Sturmian bounds for HeH₄⁵⁺ as a piece of the body-centred cubic lattice

Nuclei 1–5, of charges 1, 1, 1, 1, 2, are fixed at (0,0,1), (1,1,0), (1,3,0), (2,2,1) and (3,3,2), in units of 1/√3. An electron in ℝ³, at distances r₁, …, r₅ from them, has H = −½Δ − 1/r₁ − 1/r₂ − 1/r₃ − 1/r₄ − 2/r₅ in atomic units. We enclose its ground energy E.

Bounds are rounded outwards (lower ones down, upper ones up), and the ratios Mv/v up for E's lower bound and down for its upper one. Gaps and percentages of −E come from the printed bounds.

The point group is C₁, and no two sites are equivalent. The table gives the distances Rᵢⱼ, the potential of the other charges Zⱼ, and ⟨H⟩ (rounded up) in each nucleus's own 1s orbital. Distances, overlaps and matrices are shown rounded, but used unrounded.
site | to 1 | to 2 | to 3 | to 4 | to 5 | Σ Zⱼ/Rᵢⱼ | 1s energy
1 | 0 | 1 | 1.91 | 1.63 | 2.52 | 2.93 | −3.04
2 | 1 | 0 | 1.15 | 1 | 2 | 3.87 | −3.58
3 | 1.91 | 1.15 | 0 | 1 | 1.63 | 3.61 | −3.50
4 | 1.63 | 1 | 1 | 0 | 1 | 4.61 | −3.96
5 | 2.52 | 2 | 1.63 | 1 | 0 | 2.51 | −4.45
Site 5 gives E ≤ −4.45, and merging all 6 units of charge gives E ≥ −18.

In the inner product of −½Δ + k²/2, k/rᵢ = Σₙ Pᵢₙ/n, where Pᵢₙ projects on the n² Sturmians of shell n about site i (hydrogen orbitals, all with exponent k). So H ≥ −k²/2 exactly when K = Σ ZᵢPᵢₙ/n is at most k (Birman–Schwinger). Past shell N, replacing 1/n by 1/(N+1) raises K and gives a lower bound on E, while replacing it by 0 gives an upper bound. As Σₙ Pᵢₙ = 1, either leaves a finite matrix.

For N = 1, K ≤ 3 + ½Σ ZᵢPᵢ₁, and that sum's nonzero eigenvalues are those of Mᵢⱼ = S(Rᵢⱼ)Zⱼ, with the overlap S(R) = (1+kR)e^(−kR). For a positive v, the top one lies between the least and greatest (Mv)ᵢ/vᵢ (Collatz–Wielandt). At k = 4.1, S(1) = 0.085, S(1.15) = 0.050, S(1.63) = 0.0095, S(1.91) = 0.0034, S(2) = 0.0025 and the rest are under 0.0005. Here are M and a v:
M | 1 | 2 | 3 | 4 | 5 | v | Mv/v
1 | 1 | 0.085 | 0.003 | 0.010 | 0.001 | 1 | 1.099
2 | 0.085 | 1 | 0.050 | 0.085 | 0.005 | 1 | 1.225
3 | 0.003 | 0.050 | 1 | 0.085 | 0.019 | 1 | 1.158
4 | 0.010 | 0.085 | 0.085 | 1 | 0.169 | 1 | 1.348
5 | <0.001 | 0.003 | 0.010 | 0.085 | 2 | 1 | 2.097
So K ≤ 3 + 2.097/2 ≤ 4.1, and E ≥ −8.405.
For the upper bound, K ≥ Σ ZᵢPᵢ₁. At k = 2.3, S(1) = 0.331, S(1.15) = 0.257, S(1.63) = 0.111, S(1.91) = 0.066, S(2) = 0.056 and S(2.52) = 0.021. Here are M and a v:
M | 1 | 2 | 3 | 4 | 5 | v | Mv/v
1 | 1 | 0.331 | 0.066 | 0.111 | 0.042 | 3 | 2.496
2 | 0.331 | 1 | 0.257 | 0.331 | 0.113 | 6 | 2.445
3 | 0.066 | 0.257 | 1 | 0.331 | 0.222 | 7 | 2.355
4 | 0.111 | 0.331 | 0.331 | 1 | 0.662 | 12 | 2.323
5 | 0.021 | 0.056 | 0.111 | 0.331 | 2 | 17 | 2.302
So K reaches 2.302 ≥ 2.3, and E ≤ −2.645.

More shells, with k tuned, give these bounds in interval arithmetic.
N | functions | tail 6/(N+1) | lower | upper | gap/(−E) | time
1 | 5 | 3 | −8.04 | −2.67 | 110% | 60 ms
2 | 25 | 2 | −5.83 | −3.67 | 44% | 20 ms
3 | 70 | 3/2 | −5.20 | −4.41 | 16% | 40 ms
4 | 150 | 6/5 | −5.03 | −4.71 | 6.5% | 70 ms
6 | 455 | 6/7 | −4.950 | −4.860 | 1.8% | 0.3 s
8 | 1020 | 2/3 | −4.931 | −4.889 | 0.86% | 1.3 s
10 | 1925 | 6/11 | −4.924 | −4.900 | 0.49% | 5.6 s
From N = 6 to 10 the gap falls like N^−2.6. The upper bound passes site 5's −4.45 by N = 4. An uncertified Ritz calculation in 260 Gaussians gives −4.915.

A cut only misprices the weight beyond it. Here, uncertified, are the N = 10 trial state's weights ⟨Pᵢₙ⟩ in percent, the Gaussians' ⟨1/rᵢ⟩ = −∂E/∂Zᵢ, and the same derivative of the N = 2 lower bound.
site | n=1 | 2 | 3 | 4 | 5 | 6 | n>6 | ⟨1/rᵢ⟩ | at N=2
1 | 1.6 | 8.1 | 21.3 | 28.4 | 19.5 | 8.1 | 13.0 | 0.553 | 1.02
2 | 11.2 | 24.2 | 28.7 | 18.2 | 7.4 | 3.2 | 7.1 | 0.835 | 1.05
3 | 12.7 | 31.0 | 32.6 | 12.7 | 4.3 | 2.1 | 4.6 | 0.916 | 1.09
4 | 45.6 | 35.6 | 12.8 | 2.0 | 1.6 | 0.7 | 1.7 | 1.44 | 1.39
5 | 45.7 | 26.5 | 17.9 | 7.1 | 1.6 | 0.5 | 0.7 | 1.45 | 2.94
So ⟨−½Δ⟩ ≈ −4.915 + 0.553 + 0.835 + 0.916 + 1.44 + 2×1.45 ≈ 1.7. Cutting only some sites from 6 shells to 2 drops the lower bound from −4.950 to −5.196 for {1} (5.0% of −E), −5.096 for {2} (3.0%), −5.049 for {3} (2.0%), −5.005 for {5} (1.1%) and −4.984 for {4} (0.69%).

Taking one nucleus away, with the others fixed, releases its repulsion less the rise in E:
removed | N | new E | repulsion lost | net energy released
1 | 10 | [−4.404, −4.385] | [2.929, 2.930] | [2.390, 2.434]
2 | 8 | [−4.219, −4.170] | [3.866, 3.867] | [3.112, 3.186]
3 | 10 | [−4.111, −4.081] | [3.613, 3.614] | [2.770, 2.825]
4 | 8 | [−3.681, −3.622] | [4.612, 4.613] | [3.310, 3.394]
5 | 8 | [−3.2337, −3.2277] | [5.019, 5.020] | [3.322, 3.354]
These bounds don't decide whether losing 4 or 5 releases most.